The best shape of cluster for the Hubbard model on the dimerized zigzag ladder at n = 1

Spin-½ electrons move on an infinite one-dimensional lattice with sites A and B in each cell. Each cell's bonds, with the far end's cell offset in brackets, are of three types:
  α (strong): A–B, with t = 1
  β (weak): B–A(1), with t = 0.8
  γ (second neighbours): A–A(1), B–B(1), with t = −0.5
Each site has four bonds.

  H = −Σ_bonds t T_ij + Σ_sites U d_i,

with T_ij = Σ_σ (c†_iσ c_jσ + h.c.), n_i = n_i↑ + n_i↓ and d_i = n_i↑ n_i↓. Here U = 6. There is n = 1 electron per site, and e is the ground-state energy per site.

Which of these clusters of four sites gives the highest lower bound on e? Sites are named by position, so B1 is site B of cell 1.
  (a) A0 B0 B1 A2
  (b) A0 B0 A1 A2
  (c) A0 A1 B1 A2
  (d) B0 A1 B1 A2
  (e) A0 B0 A1 B1

Bounds are rounded outwards (lower ones down, upper ones up), and a tiny safety margin can shift even round values. Gaps come from the printed numbers.

Averaging a ground state over the lattice's symmetries keeps its energy and gives equivalent terms equal means. All sites are equivalent. So if a cluster operator h has the same total coefficient, for each type of term, as one cell of H − μ Σ n_i, then 2e − 2μ = ⟨h⟩, which is at least the lowest level λ of h over all sectors of particle number and Sᶻ. Each bound has its own best μ, and a cluster's means refer to a mixture of the lowest states of h with the right density. A cell has one α bond, one β bond and two γ bonds, so with the sites numbered as listed, equal weights are:
cluster | bonds | shape | weight of a bond (α, β, γ) | of a site
(a) | α 12, β 34, γ 23 | path | 1, 1, 2 | 1/2
(b) | α 12, β 23, γ 13 34 | triangle, one dangling site | 1, 1, 1 | 1/2
(c) | α 23, β 34, γ 12 24 | triangle, one dangling site | 1, 1, 1 | 1/2
(d) | α 23, β 12 34, γ 13 24 | two triangles | 1, 1/2, 1 | 1/2
(e) | α 12 34, β 23, γ 13 24 | two triangles | 1/2, 1, 1 | 1/2

Upper bounds come from trial states. Uncorrelated sites, filled at random so as to minimize just the on-site terms, have energy 0. A Hartree–Fock state (local spins up to 0.46, hardly any net spin) gives e ≤ −0.2674. Matrix-product states of bond dimension 16 and 40 give e ≤ −0.3824 and −0.3825. A gap is the distance from a lower bound to −0.3825, relative to the energy 0.3825 gained over the uncorrelated sites.

Each bound is at its best μ. N lists the particle numbers in one optimal mixture, with uncertified probabilities.
cluster | equal weights | optimized weights | gap | N | seconds
(a) | −1.0339 | −0.9947 | 160% | 4 | <0.1
(b) | −0.7977 | −0.5520 | 44% | 3 (0.053), 4 (0.893), 5 (0.054) | 0.1
(c) | −0.7532 | −0.5330 | 39% | 3 (0.05), 4 (0.90), 5 (0.05) | 0.1
(d) | −0.6441 | −0.4925 | 29% | 4 | <0.1
(e) | −0.5218 | −0.4247 | 11% | 4 | <0.1

Cluster (e) is best either way. Here a cluster with more bonds always gives the better optimized bound. Reweighting helps (b) most, by 0.2457.

The weights of (a), at μ = 1.84, round to
  h = −T_12 − 0.8 T_34 + T_23 + 1.15 d_1 + 5.47 d_2 + 4.85 d_3 + 0.53 d_4 + 0.01 n_1 − 2.15 n_2 − 1.85 n_3 + 0.31 n_4.
With 0, 1, 2, … electrons the lowest levels are about 0.00, −3.26, −5.36, −5.632, −5.669, −4.48, −3.04, 0.21, 4.64. The proved minimum gives e ≥ [−5.6695 + 1.84 × 2]/2 ≥ −0.9948. A separate certificate, not shown, has less rounded coefficients, and its own minimum over all particle numbers gives −0.9947.

The weights of (d), at μ = 1.8, round to
  h = −T_23 − 0.8(T_12 + T_34)/2 + (T_13 + T_24)/2 + 0.81(d_1 + d_4)/2 + 11.19(d_2 + d_3)/2 + 0.1(n_1 + n_4)/2 − 3.7(n_2 + n_3)/2.
The levels are about 0.00, −2.85, −4.46, −4.53, −4.585, −4.21, −3.75, −0.13, 4.80. The proved minimum gives e ≥ [−4.5850 + 1.8 × 2]/2 = −0.4925.

For (e), at μ = 2.5, h is the sum over rows of the coefficient times the average of the operators.
operators | equal share | mean at equal shares (uncertified) | optimized coefficient, rounded
d_i, total 12:
  d_1, d_4 | 1/2 | 0.01 | 1.31
  d_2, d_3 | 1/2 | 0.13 | 10.69
n_i, total −5:
  n_1, n_4 | 1/2 | 0.95 | −0.16
  n_2, n_3 | 1/2 | 1.05 | −4.84
The terms that leave no choice add −(T_12 + T_34)/2 − 0.8 T_23 + (T_13 + T_24)/2.
The levels are about 0.00, −3.22, −5.44, −5.828, −5.850, −5.50, −4.96, −2.02, 2.00. The proved minimum gives e ≥ [−5.8501 + 2.5 × 2]/2 ≥ −0.4251. A separate certificate with less rounded coefficients gives −0.4247. Equal weights let ⟨d_2⟩ exceed ⟨d_1⟩ by 0.12, and the optimum brings both to about 0.06.

The gap 0.0422 of (e) splits among the terms of H by the difference of their uncertified means:
term | coefficient per site | mean in the bound | in the best trial state | part of the gap
T_ij on α bonds | −0.5 | 0.6112 | 1.0571 | −0.223
T_ij on β bonds | −0.4 | 0.4430 | 0.3176 | 0.050
T_ij on γ bonds | 0.5 | −0.6112 | −0.0749 | 0.268
d_i | 6 | 0.0606 | 0.0517 | −0.053

Two shapes can share H, each adding its own λ. Pairing (e) with (a), (b), (c) or (d) gains nothing at this precision.

Result: −0.4247 ≤ e ≤ −0.3825, a gap of 11%. The lower bound comes from the separate certificate for cluster (e). The best mean-field energy found, −0.2674, is too high by 0.1151 to 0.1573.

With U set to zero, the optimized bounds become (a) −2.0592, (b) −1.4251, (c) −1.4141, (d) −1.4143 and (e) −1.2807, so the lead is unchanged.